Nucleation of superconductivity at a surface in a stepped magnetic field

The linearized Ginzburg–Landau operator H = −∂²/∂x² + (−i∂/∂y − A(x))² acts in the continuum half-plane, with ∂ψ/∂x = 0 at x = 0. The field B = A′ is 2 for 0 < x < 0.5 and 1 for x > 0.5, and A(0) = 0. Enclose E, the bottom of the spectrum.

Bounds are rounded outwards (lower ones down, upper ones up), and the least values of G and the parabolas' minima are rounded down. Gaps come from the printed numbers.

Here A = 2x and x + 0.5 in turn. For ψ = e^(iky)f(x), the potential for f is (A − k)², with lowest level E(k).

From above, take f = 35 − 4x − 4x² on 0 < x < 2.5, and 0 elsewhere.
x | ∫f² | ∫f′² | ∫Af² | ∫A²f²
0 to 0.5 | 5671/10 | 56/3 | 5503/20 | 12633/70
0.5 to 2.5 | 4352/5 | 1664/3 | 4096/3 | 80128/35
The best k is ⟨A⟩ ≈ 1.14121, with energy 0.3988 + 1.7182 − 1.3024, so E ≤ 0.815.

At k = 1.2, for any continuous F, expanding ∫(f′ + Ff)² ≥ 0 bounds E(k) by the least of G = F′ − F² + (A − 1.2)².
x | F | G | least
0 to 0.25 | 0.08x | 1.52 − 4.8x + 3.9936x² | 0.569
0.25 to 0.5 | −0.12 + 0.56x | 1.9856 − 4.6656x + 3.6864x² | 0.574
0.5 to 0.75 | −0.18 + 0.68x | 1.1376 − 1.1552x + 0.5376x² | 0.573
0.75 to 1 | −0.24 + 0.76x | 1.1924 − 1.0352x + 0.4224x² | 0.579
1 to 1.25 | −0.28 + 0.8x | 1.2116 − 0.952x + 0.36x² | 0.584
1.25 to 1.5 | −0.28 + 0.8x | 1.2116 − 0.952x + 0.36x² | 0.582
1.5 to 1.75 | −0.28 + 0.8x | 1.2116 − 0.952x + 0.36x² | 0.593
1.75 to 2 | −0.14 + 0.72x | 1.1904 − 1.1984x + 0.4816x² | 0.568
above 2 | −0.7 + x | 1 | 1.000
The boundary term has the right sign, as F(0) = 0 ≥ 0, so E(1.2) ≥ 0.568, against an uncertified estimate of 0.724.

Outside −2.5 ≤ k ≤ 3.5, |A − k| ≥ 2.5 for 0 ≤ x ≤ 0.5. Any zero of A − k then has 2.5 magnetic lengths of uniform field on each side. Cut out with Neumann ends, that oscillator starts above 0.98|B|, and the potential is higher everywhere else, so E(k) ≥ 0.98. In between, E(k) − k² is a minimum of functions linear in k, so it's concave and lies above its chords. Fine step potentials bound E(k) at each node:
k | E(k) ≥ | parabola below E back to the last node (rounded) | its minimum
−2.5 | 11.273 | – | –
0.3 | 1.204 | k² − 1.3961k + 1.5328 | 1.204 at 0.3
1 | 0.743 | k² − 1.9586k + 1.7016 | 0.742 at 0.98
1.2 | 0.724 | k² − 2.2950k + 2.0380 | 0.721 at 1.15
1.29 | 0.728 | k² − 2.4456k + 2.2187 | 0.723 at 1.223
1.5 | 0.760 | k² − 2.6376k + 2.4664 | 0.727 at 1.32
1.7 | 0.810 | k² − 2.9500k + 2.9350 | 0.760 at 1.5
2.2 | 0.936 | k² − 3.6480k + 4.1216 | 0.794 at 1.82
2.8 | 0.993 | k² − 4.9050k + 6.8870 | 0.872 at 2.45
3.5 | 0.999 | k² − 6.2914k + 10.7690 | 0.873 at 3.15
The weakest stretch, 1 to 1.2, gives E ≥ 0.721.

Finite elements at k = 1.196 give E ≤ 0.72454. Adding nodes where the bound is weakest, with each E(k) bounded to five places:
nodes | weakest k | lower | gap/max abs(B) | seconds
2 | 1.36 | −3.6 | 2.2 | 0.4
4 | 1.52 | 0.47 | 0.13 | 0.7
7 | 1.23 | 0.689 | 0.018 | 1
11 | 1.22 | 0.72390 | 3.2e-4 | 2
13 | 1.19 | 0.72439 | 7.5e-5 | 2
With 13 nodes, the parabolas stay above the unrounded upper bound outside [1.18, 1.22], so any minimizing k lies there.

At k = 1.196, ⟨x⟩ ≈ 0.79, ⟨(A − k)²⟩ ≈ 0.424 and E″ ≈ 0.92, and the regions hold 0.3586 and 0.6414 of the state (uncertified). The band dips at least 0.275 below the bulk Landau level 1. The commutator bound H ≥ B ≥ 1 is false here, as it omits a boundary term.